Symmetry sectors of the Hubbard model on a square

The bonds ⟨ij⟩ are 1–2, 1–4, 2–3, 3–4. N electrons hop with amplitude −t, and a doubly occupied site costs U. Enclose the lowest eigenvalue E₀, and find its symmetry, for
  (a) N = 3; t = 1; U = 2
  (b) N = 3; t = 3; U = −2

Bounds are rounded outwards (lower ones down, upper ones up).

(a) Label an empty site 0 and a full one 2, and order the creation operators by site, ↑ before ↓. A symmetry relabels them, and reordering gives a sign. Take Sᶻ = 1/2, which every multiplet has. Split the 24 states by their signs under the site swap (1 2)(3 4) and the site swap (1 3)(2 4). In a sector, the amplitudes of a few configurations fix the rest, and each row below gives Hψ at one of them.

Sector (+ +), on 2↑00, 20↑0, 200↑, ↑↑↓0, ↑↓↑0, ↑↓0↑: [[3, −1, 0, −1, 1, 0], [−1, 2, −1, −1, 0, −1], [0, −1, 3, 0, −1, −1], [−1, −1, 0, 1, 1, 0], [1, 0, −1, 1, 0, −1], [0, −1, −1, 0, −1, 1]]. Its characteristic polynomial is x⁶ − 10x⁵ + 28x⁴ + 8x³ − 116x² + 56x + 96 = (x − 4)(x − 2)(x² − 2x − 6)(x² − 2x − 2). The factor x² − 2x − 6 first vanishes at 1 − √7 ≈ −1.65 and x² − 2x − 2 first vanishes at 1 − √3 ≈ −0.73. The lowest root is 1 − √7 ≈ −1.6458.

Sector (+ −), on 2↑00, 20↑0, 200↑, ↑↑↓0, ↑↓↑0, ↑↓0↑: [[3, −1, 0, −1, 1, 0], [−1, 2, −1, 1, −2, −1], [0, −1, 1, 0, −1, −1], [−1, 1, 0, 1, −1, 0], [1, −2, −1, −1, 0, −1], [0, −1, −1, 0, −1, −1]]. Its polynomial is x⁶ − 6x⁵ − 4x⁴ + 56x³ − 76x² + 24x = x(x − 2)(x⁴ − 4x³ − 12x² + 32x − 12). At x = −3.21 − u, x⁴ − 4x³ − 12x² + 32x − 12 is u⁴ + 16.84u³ + 88.3446u² + 146.91…u + 0.109…, which has no zero for u ≥ 0, and at x = −3.2 it has the other sign, −1.3504. The factor x vanishes at 0 and x − 2 vanishes at 2. So the lowest root lies between −3.21 and −3.2.

Sector (− +), on 2↑00, 20↑0, 200↑, ↑↑↓0, ↑↓↑0, ↑↓0↑: [[1, −1, 0, 1, −1, 0], [−1, 2, −1, −1, 0, 1], [0, −1, 1, 0, 1, −1], [1, −1, 0, −1, −1, 0], [−1, 0, 1, −1, 0, −1], [0, 1, −1, 0, −1, −1]]. Its polynomial is x⁶ − 2x⁵ − 12x⁴ + 8x³ + 44x² + 24x = x(x + 2)(x² − 2x − 6)(x² − 2x − 2). The factor x² − 2x − 6 first vanishes at 1 − √7 ≈ −1.65 and x² − 2x − 2 first vanishes at 1 − √3 ≈ −0.73. The lowest root is −2.

Sector (− −), on 2↑00, 20↑0, 200↑, ↑↑↓0, ↑↓↑0, ↑↓0↑: [[1, −1, 0, 1, −1, 0], [−1, 2, −1, 1, −2, 1], [0, −1, 3, 0, 1, −1], [1, 1, 0, −1, 1, 0], [−1, −2, 1, 1, 0, −1], [0, 1, −1, 0, −1, 1]]. Its polynomial is that of (+ −).

So −3.21 ≤ E₀ ≤ −3.2, in sectors (+ −) and (− −). Every level of the other sectors is at least 1.20 higher. A bound from the fully symmetric sector alone would have been false.

(b) Split the 24 states by their signs under the site swap (1 2)(3 4) and the site swap (1 3)(2 4).

Sector (+ +), on 2↑00, 20↑0, 200↑, ↑↑↓0, ↑↓↑0, ↑↓0↑: [[1, −3, 0, −3, 3, 0], [−3, −2, −3, −3, 0, −3], [0, −3, 1, 0, −3, −3], [−3, −3, 0, 3, 3, 0], [3, 0, −3, 3, 0, −3], [0, −3, −3, 0, −3, 3]]. Its polynomial is x⁶ − 6x⁵ − 84x⁴ + 632x³ + 1068x² − 16056x + 30240 = (x − 6)(x − 4)(x² + 2x − 42)(x² + 2x − 30). The factor x² + 2x − 42 first vanishes at −1 − √43 ≈ −7.56 and x² + 2x − 30 first vanishes at −1 − √31 ≈ −6.57. The lowest root is −1 − √43 ≈ −7.5574.

Sector (+ −), on 2↑00, 20↑0, 200↑, ↑↑↓0, ↑↓↑0, ↑↓0↑: [[1, −3, 0, −3, 3, 0], [−3, −2, −3, 3, −6, −3], [0, −3, −5, 0, −3, −3], [−3, 3, 0, 3, −3, 0], [3, −6, −3, −3, 0, −3], [0, −3, −3, 0, −3, −3]]. Its polynomial is x⁶ + 6x⁵ − 132x⁴ − 568x³ − 684x² − 216x = x(x + 2)(x⁴ + 4x³ − 140x² − 288x − 108). At x = −13.08 − u, x⁴ + 4x³ − 140x² − 288x − 108 is u⁴ + 48.32u³ + 729.5584u² + 3523.80…u + 26.25…, and at x = −13.07 it is about −8.91. The factor x + 2 vanishes at −2 and x vanishes at 0. So the lowest root lies between −13.08 and −13.07.

Sector (− +), on 2↑00, 20↑0, 200↑, ↑↑↓0, ↑↓↑0, ↑↓0↑: [[−5, −3, 0, 3, −3, 0], [−3, −2, −3, −3, 0, 3], [0, −3, −5, 0, 3, −3], [3, −3, 0, −3, −3, 0], [−3, 0, 3, −3, 0, −3], [0, 3, −3, 0, −3, −3]]. Its polynomial is x⁶ + 18x⁵ + 36x⁴ − 904x³ − 4020x² + 10728x + 60480 = (x + 6)(x + 8)(x² + 2x − 42)(x² + 2x − 30). The factor x² + 2x − 42 first vanishes at −1 − √43 ≈ −7.56 and x² + 2x − 30 first vanishes at −1 − √31 ≈ −6.57. The lowest root is −8.

Sector (− −), on 2↑00, 20↑0, 200↑, ↑↑↓0, ↑↓↑0, ↑↓0↑: [[−5, −3, 0, 3, −3, 0], [−3, −2, −3, 3, −6, 3], [0, −3, 1, 0, 3, −3], [3, 3, 0, −3, 3, 0], [−3, −6, 3, 3, 0, −3], [0, 3, −3, 0, −3, 3]]. Its polynomial is that of (+ −).

So −13.08 ≤ E₀ ≤ −13.07, in sectors (+ −) and (− −). Every level of the other sectors is at least 5.07 higher. A bound from the fully symmetric sector alone would have been false.